Density-matrix bounds for triplet dibromocarbene (CBr₂) as the C–Br1 bond stretches, (8e, 7o)

The model geometry, chosen for the triplet, is C2v, with these bond lengths in Å: each C–Br 1.82. Angle: Br1–C–Br2 130°. From there C–Br1 is set to r = 1.5, 1.82, 2.2, 2.6, 3.1, 3.6 and 4.6 Å, the pieces moving rigidly. At each point H is the Coulomb Hamiltonian of 8 electrons in the 7 natural orbitals of a ³A″ CASSCF/cc-pVDZ solution, with 34 inner orbitals (24 a′, 10 a″) kept full. This finite model is defined by its integrals in double precision, and its lower bounds say nothing about the continuum.

Orbitals at 1.82 Å (Cs labels; main atomic weights):
1 (a′): in-plane π(C–Br); Br 4p 88%, C 2p 9%
2 (a′): σ(C–Br); Br 4p 48%, C 2s 44%
3 (a′): σ(C–Br); Br 4p 60%, C 2p 39%
4 (a′): on C; C 2p 57%, C 2s 25%
5 (a″): C 2pπ
6 (a′): σ*(C–Br); Br 4p 45%, C 2p 26%
7 (a′): σ*(C–Br); C 2p 51%, Br 4p 38%

E(r) is H's lowest triplet eigenvalue, in millihartree (mEh) from −5182.527 hartree. The correlation energy will mean its depth below Φ, the high-spin determinant of these orbitals with most weight in that state. How do the lower bounds hold up along this path, and what do they prove about its shape?

Energy bounds are rounded outwards (lower ones down, upper ones up). The gaps and percentages that follow come from the printed numbers.

⟨H⟩ is linear in the one- and two-electron density matrices (the moments), so its minimum under conditions that every state obeys is a lower bound, here certified in interval arithmetic. The minimizing moments are called the optimum. With annihilators a, occupations n = a†a and their total N, ⟨B†B⟩ ≥ 0 for any linear combination B of monomials aa (D), a†a† (Q) or a†a (G). For aaa (T1) or a†aa (T2), the three-electron terms cancel in ⟨B†B + BB†⟩ ≥ 0. With S_z = S = 1, the sum rules are ⟨X(N↑ − 5)⟩ = ⟨X(N↓ − 3)⟩ = ⟨XS₊⟩ = 0 for X = 1 or a†a.

Full CI gives the trial state Ψ (³A″), which is numerically exact, so the gaps below are the lower bounds' own slack.
r | natural occupations | weight of Φ | correlation energy | E ≤
1.5 Å | 1.99 1.98 1.97 1.00 1.00 0.03 0.02 | 0.97 | 39.6 | 55.649
1.82 Å | 1.99 1.97 1.97 1.00 1.00 0.04 0.03 | 0.96 | 46.4 | −46.007
2.2 Å | 1.99 1.97 1.93 1.00 1.00 0.08 0.03 | 0.93 | 60.2 | −30.241
2.6 Å | 1.98 1.97 1.88 1.01 1.00 0.12 0.04 | 0.88 | 74.3 | −1.898
3.1 Å | 1.98 1.97 1.94 1.00 1.00 0.07 0.04 | 0.94 | 53.4 | 5.547
3.6 Å | 1.98 1.97 1.94 1.00 1.00 0.07 0.04 | 0.94 | 52.2 | 5.573
4.6 Å | 1.98 1.97 1.94 1.00 1.00 0.07 0.04 | 0.94 | 52.0 | 5.967

Lower bounds, with each gap as a share of the correlation energy:
r | DQ | DQG | DQG+T1 | DQG+T1+T2
1.5 Å | −46.1 (257%) | 52.78 (7.2%) | 54.994 (1.7%) | 55.595 (0.14%)
1.82 Å | −170.1 (267%) | −49.91 (8.4%) | −46.962 (2.1%) | −46.105 (0.21%)
2.2 Å | −196.1 (276%) | −36.48 (10%) | −32.156 (3.2%) | −30.448 (0.34%)
2.6 Å | −223 (298%) | −9.76 (11%) | −4.71 (3.8%) | −2.215 (0.43%)
3.1 Å | −235 (450%) | −0.91 (12%) | 3.30 (4.2%) | 5.355 (0.36%)
3.6 Å | −240 (470%) | −0.18 (11%) | 3.589 (3.8%) | 5.435 (0.26%)
4.6 Å | −248 (488%) | 0.46 (11%) | 4.041 (3.7%) | 5.841 (0.24%)
mean seconds | 0.7 | 1.3 | 2.4 | 16

Next is the DQG optimum, uncertified. An eigenvalue is the least value of a condition's mean square over B with coefficients of norm 1 (– if above −10⁻⁵).
r | DQG gap | largest difference from Ψ's occupations | T1 eigenvalue | T2 eigenvalue | gap closed by T1
1.5 Å | 2.869 | 0.0032 | −0.0025 | −0.0042 | 77%
1.82 Å | 3.903 | 0.0042 | −0.0042 | −0.0077 | 76%
2.2 Å | 6.239 | 0.011 | −0.0078 | −0.012 | 69%
2.6 Å | 7.862 | 0.018 | −0.010 | −0.015 | 64%
3.1 Å | 6.457 | 0.023 | −0.010 | −0.014 | 65%
3.6 Å | 5.753 | 0.020 | −0.010 | −0.014 | 66%
4.6 Å | 5.507 | 0.018 | −0.0097 | −0.013 | 65%

At 1.82 Å, Ψ has the leading weights |2221100⟩ 0.962, |2111111⟩ 0.0084, |2021120⟩ 0.0046 (digits are occupations of that point's natural orbitals, in order). The DQG optimum violates T1, for example on orbitals 1 [in-plane π(C–Br)], 3 [σ(C–Br)] and 4 [on C]. For B = a₄↓a₃↑a₁↓ (braces are anticommutators), {B†, B} = n₁↓n₃↑n₄↓ + (1−n₁↓)(1−n₃↑)(1−n₄↓) = 1 − n₁↓ − n₃↑ − n₄↓ + n₁↓n₃↑ + n₁↓n₄↓ + n₃↑n₄↓ has the mean 0.0007 in Ψ, but −0.0010 in that optimum. Alone, this inequality gives E ≥ −49.89, closing 0.5% of the gap.

That optimum also violates T2, for example on orbitals 2 [σ(C–Br)], 4 [on C], 5 [C 2pπ] and 6 [σ*(C–Br)]. Take B₁ = a†₅↑a₅↓a₂↓, B₂ = a†₂↑a₄↓a₂↓ and B₃ = a†₂↑a₆↓a₂↓.
rounded mean of | Ψ | DQG
{B₁†, B₁} = n₂↓(1−n₅↑)n₅↓ + (1−n₂↓)n₅↑(1−n₅↓) = n₅↑ − n₂↓n₅↑ + n₂↓n₅↓ − n₅↑n₅↓ | 0.0146 | 0.0143
{B₂†, B₂} = (1−n₂↑)n₂↓n₄↓ + n₂↑(1−n₂↓)(1−n₄↓) | 0.0102 | 0.0063
{B₃†, B₃} = (1−n₂↑)n₂↓n₆↓ + n₂↑(1−n₂↓)(1−n₆↓) | 0.0061 | 0.0026
{B₁†, B₂} = [n₂↓ + (1−n₂↓)]a†₂↑a†₅↓a₅↑a₄↓ = a†₂↑a†₅↓a₅↑a₄↓ | 0.0009 | −0.0002
{B₁†, B₃} = −[n₂↓ + (1−n₂↓)]a†₂↑a†₅↓a₆↓a₅↑ = −a†₂↑a†₅↓a₆↓a₅↑ | −0.0049 | −0.0055
{B₂†, B₃} = [(1−n₂↑)n₂↓ − n₂↑(1−n₂↓)]a†₄↓a₆↓ = −(n₂↑ − n₂↓)a†₄↓a₆↓ | 0.0018 | 0.0036
For B = B₁ − B₂ + 2B₃, the last column gives ⟨B†B + BB†⟩ = 0.0143 + 0.0063 + 4×0.0026 + 2×0.0002 − 4×0.0055 − 4×0.0036 = −0.0050, against 0.0206 in Ψ. Alone, this 3×3 block gives E ≥ −49.89, closing 0.5% of the gap.

At 2.6 Å, where the DQG gap is largest in mEh, Ψ has the leading weights |2221100⟩ 0.882, |2211110⟩ 0.060, |2201120⟩ 0.012. The DQG optimum violates T1, for example on orbitals 3 [σ(C–Br1)] and 5 [C 2pπ]. For B = a₅↓a₅↑a₃↓, {B†, B} = n₃↓n₅↑n₅↓ + (1−n₃↓)(1−n₅↑)(1−n₅↓) = 1 − n₃↓ − n₅↑ − n₅↓ + n₃↓n₅↑ + n₃↓n₅↓ + n₅↑n₅↓ has the rounded mean 0.000 in Ψ, but −0.003 in that optimum. Alone, this inequality gives E ≥ −9.71, closing 0.6% of the gap.

That optimum also violates T2, for example on orbitals 5 [C 2pπ] and 6 [σ*(C–Br1)]. For B = a†₆↓a₅↓a₅↑, {B†, B} = n₅↑n₅↓(1−n₆↓) + (1−n₅↑)(1−n₅↓)n₆↓ = n₆↓ + n₅↑n₅↓ − n₅↑n₆↓ − n₅↓n₆↓ has the rounded mean 0.0000 in Ψ, but −0.0020 in that optimum. Alone, this inequality gives E ≥ −9.72, closing 0.5% of the gap.

At 4.6 Å, Ψ has the leading weights |2221100⟩ 0.944, |2201120⟩ 0.016, |1211111⟩ 0.0083. The DQG optimum violates T2, for example on orbitals 4 [Br1 4p] and 7 [σ*(C–Br2)]. For B = a†₇↑a₄↓a₄↑, {B†, B} = n₄↑n₄↓(1−n₇↑) + (1−n₄↑)(1−n₄↓)n₇↑ = n₇↑ + n₄↑n₄↓ − n₄↑n₇↑ − n₄↓n₇↑ has the rounded mean 0.000 in Ψ, but −0.003 in that optimum. Alone, this inequality, the better of two tried, gives E ≥ 0.54, closing 1.5% of the gap.

One point's lower bound and another's upper bound enclose E(4.6 Å) − E(1.82 Å), which the trial energies put at 51.974.
conditions | at least | at most | width over that
DQG | 0.46 − (−46.007) = 46.467 | 5.967 − (−49.91) = 55.877 | 18%
DQG+T1 | 4.041 − (−46.007) = 50.048 | 5.967 − (−46.962) = 52.929 | 5.5%
DQG+T1+T2 | 5.841 − (−46.007) = 51.848 | 5.967 − (−46.105) = 52.072 | 0.43%
DQG proves that 1.82 Å is the lowest of these points in this orbital space, whereas DQ cannot rule out 1.5 Å, 2.2 Å, 2.6 Å, 3.1 Å, 3.6 Å or 4.6 Å.